Sums of squares for the gap of a 5-state chain with a matrix-product ground state

On an infinite chain with the states |0⟩, |1⟩, |2⟩, |3⟩, |4⟩, Ω has amplitudes ⋯A(s₁)A(s₂)⋯, where
A(0) = [[0,1,0], [1,0,1], [0,−1,0]]
A(1) = [[0,1,0], [1,0,1], [0,1,0]]
A(2) = [[1,0,1], [0,1,0], [−1,0,1]]
A(3) = [[0,1,0], [−1,0,0], [0,−1,0]]
A(4) = [[1,0,1], [0,−1,0], [−1,0,−1]]
In H = Σhᵢ, each h projects 2 adjacent sites on the kernel of their density matrix in Ω. Bound the bulk gap Δ.

All bounds are rounded outwards (lower ones down, upper ones up). The percentage width comes from the printed bounds, as does the percentage after “at least”, which is rounded down.

The entries of A(s₁)A(s₂) give the 2-site states that occur in Ω:
(1,1): |00⟩ + |01⟩ − |03⟩ + |10⟩ + |11⟩ − |13⟩ + |30⟩ + |31⟩ − |33⟩
(1,2): |02⟩ − |04⟩ + |12⟩ − |14⟩ + 2|21⟩ + |32⟩ − |34⟩ + 2|41⟩
(1,3): |00⟩ + |01⟩ + |10⟩ + |11⟩ + 2|22⟩ + |30⟩ + |31⟩ + 2|42⟩
(2,1): |20⟩ + |21⟩ − |23⟩ − |32⟩ − |34⟩ − |40⟩ − |41⟩ + |43⟩
(2,2): 2|01⟩ + 2|11⟩ + |22⟩ − |24⟩ − |30⟩ − |31⟩ − |33⟩ − |42⟩ + |44⟩
(2,3): 2|02⟩ + 2|12⟩ + |20⟩ + |21⟩ − |32⟩ − |34⟩ − |40⟩ − |41⟩
(3,1): −|00⟩ − |01⟩ + |03⟩ + |10⟩ + |11⟩ − |13⟩ − 2|22⟩ − 2|24⟩ − |30⟩ − |31⟩ + |33⟩
(3,2): −|02⟩ + |04⟩ + |12⟩ − |14⟩ − 2|20⟩ − 2|23⟩ − |32⟩ + |34⟩ − 2|41⟩
(3,3): −|00⟩ − |01⟩ + |10⟩ + |11⟩ − 2|24⟩ − |30⟩ − |31⟩ − 2|42⟩
They span 9 of 25 dimensions. Products of length 2 span all 3×3 matrices and 3 sites have exactly 9 zero-energy states. So on any longer stretch those differ only by their end indices, and Ω is the infinite chain's only one. The range of h, split into the parts P that it does not mix, is the orthogonal complement, spanned by these vectors:
P₁: |30⟩ − |31⟩; |00⟩ − |30⟩ − |44⟩; |03⟩ − |33⟩ − |44⟩; |10⟩ + |24⟩ − |30⟩; |00⟩ − |01⟩ − |10⟩ + |11⟩; |00⟩ − |11⟩ − |24⟩ + |44⟩; |01⟩ + |03⟩ + |30⟩ + |33⟩ − |42⟩ − |44⟩; |11⟩ + 2|13⟩ − |22⟩ + |30⟩
P₂: |04⟩ + |32⟩ − |40⟩; |04⟩ − |32⟩ + |41⟩; |04⟩ − |34⟩ + |40⟩; |14⟩ − |20⟩ − |34⟩; |14⟩ + |21⟩ + |34⟩; |02⟩ + |04⟩ − |12⟩ − |14⟩; |04⟩ − |14⟩ + |23⟩ + |43⟩; |02⟩ − |21⟩ − |23⟩ + |32⟩ + |43⟩

The transfer map E(X) = ΣA(s)XA(s)ᵀ is [[2,2,3,2,2], [−2,0,−1,−2,0], [3,2,2,2,2], [−2,−2,−1,0,0], [2,0,3,0,2]] on X₁₁,X₁₃,X₂₂,X₃₁,X₃₃ and [[0,1,2,0], [1,0,0,2], [1,0,2,0], [0,1,0,2]] on X₁₂,X₂₁,X₂₃,X₃₂. From (x + 1)x(x − 2)(x − 3)(x − 6)(x² + x + 4)(x² − x − 4) = 0 its top eigenvalue is λ = 6, with left eigenvector L = [[12,0,7], [0,16,0], [7,0,14]] and right R = [[8,0,−3], [0,8,0], [−3,0,10]]. The next in modulus is 3, so the correlation length is 1.44.

One site has density matrix [[144,88,0,8,0], [88,256,0,−48,0], [0,0,318,0,−41], [8,−48,0,112,0], [0,0,−41,0,136]]/966. A single mode Σₓe^(ikx)(Oₓ − ⟨O⟩)Ω is orthogonal to Ω, so Δ is at most its energy f/S, where f and S are the Fourier sums over all x of ⟨O₀†HOₓ⟩ and of the connected Cₓ = ⟨O₀†Oₓ⟩. Cₓ and S come from unrounded values. The 9 best distinct bounds from the |s⟩⟨t|, with k the best multiple of π/2 or π/3 for each O:
O | ⟨O⟩ | C₀, C₁, C₂ | f | k | S | Δ ≤
|0⟩⟨4| | 0 | 68/483, 0, 4/483 | 0.1554 − 0.01239 cos k | 0 | 0.1640 | 0.873
|1⟩⟨2| | 0 | 53/161, 22/483, 104/4347 | 0.3425 + 0.02805 cos k | 0 | 0.5142 | 0.721
|1⟩⟨4| | 0 | 68/483, 4/1449, 58/4347 | 0.149 − 0.00707 cos k | 0 | 172/897 | 0.741
|2⟩⟨0| | 0 | 24/161, 2/69, 11/2898 | 0.1174 + 0.01210 cos k | 0 | 467/2093 | 0.581
|2⟩⟨1| | 0 | 128/483, 22/483, 104/4347 | 0.186 + (47/31234) cos k | 0 | 0.450 | 0.417
|2⟩⟨2| | 53/161 | 0.221, −72/25921, −0.00830 | 0.2047 − 0.006559 cos k | π/2 | 0.2384 | 0.859
|2⟩⟨3| | 0 | 8/69, 8/483, 0.00538 | 0.1016 + 0.001863 cos k | 0 | 0.1688 | 0.613
|2⟩⟨4| | −41/966 | 0.139, 0.0261, −0.00295 | 0.109 + 0.0137 cos k | 0 | 0.191 | 0.643
|4⟩⟨0| | 0 | 24/161, 0, 4/483 | 0.1692 − 0.006614 cos k | 0 | 0.1723 | 0.944
Optimizing a plane wave of one tensor B that replaces the A's on 1, 2, 3 sites (36, 180, 900 parameters, 4 s) gives Δ ≤ 0.118, 0.0965, 0.0936 at k = 0.

Lower bounds. Let εₘ be the least nonzero level of m consecutive terms with open ends. Terms more than 1 apart commute, so their products are ≥ 0, and ‖h‖ ≤ 1. Squaring the block and adding its translates, as Knabe did, then gives Δ ≥ (mεₘ − 1)/(m − 1), which no length below makes positive. More flexibly, a semidefinite program makes Σᵢⱼhᵢhⱼ/(m − |i − j|) − γΣhᵢ/m + Y⊗1 − 1⊗Y ≥ 0 on the block, where Y acts on the excited states of m − 1 terms, within each class of strings that they connect. Over all translates Y cancels and only distant products are missing, so H² ≥ γH and Δ ≥ γ.
m | largest matrix | εₘ ≥ | unknowns in Y | γ | seconds
2 | 63 | 0.0860 | 72 | fails (≈ −0.43) | 0.06
3 | 313 | 0.1050 | 3423 | 0.0413 | 11

What mattered at m = 3. Each version of that inequality is limited by a worst block state (uncertified), whose products at distance 0, 1, … add up to about the best γ, in units of its energy. With Y = 0 it has 27, 52, 21% of its energy on successive terms, whereas Y forces equal shares.
version | % of its energy in the leading parts of h | products by distance | γ
Y = 0 | P₂: 64, P₁: 36 | 1.000, −1.347, 0.050 | none
no products beyond distance 1 | P₂: 60, P₁: 40 | 1.000, −1.174 | none
full | P₂: 68, P₁: 32 | 1.0000, −1.0399, 0.0812 | 0.0413
The best trial state puts 30, 70% of its energy in P₁, P₂.

So 0.0413 ≤ Δ ≤ 0.0936, a width of 56% of the upper bound. The level ε₃ exceeds Δ by at least 12%. A ring of 6 sites has gap 0.0916 (uncertified).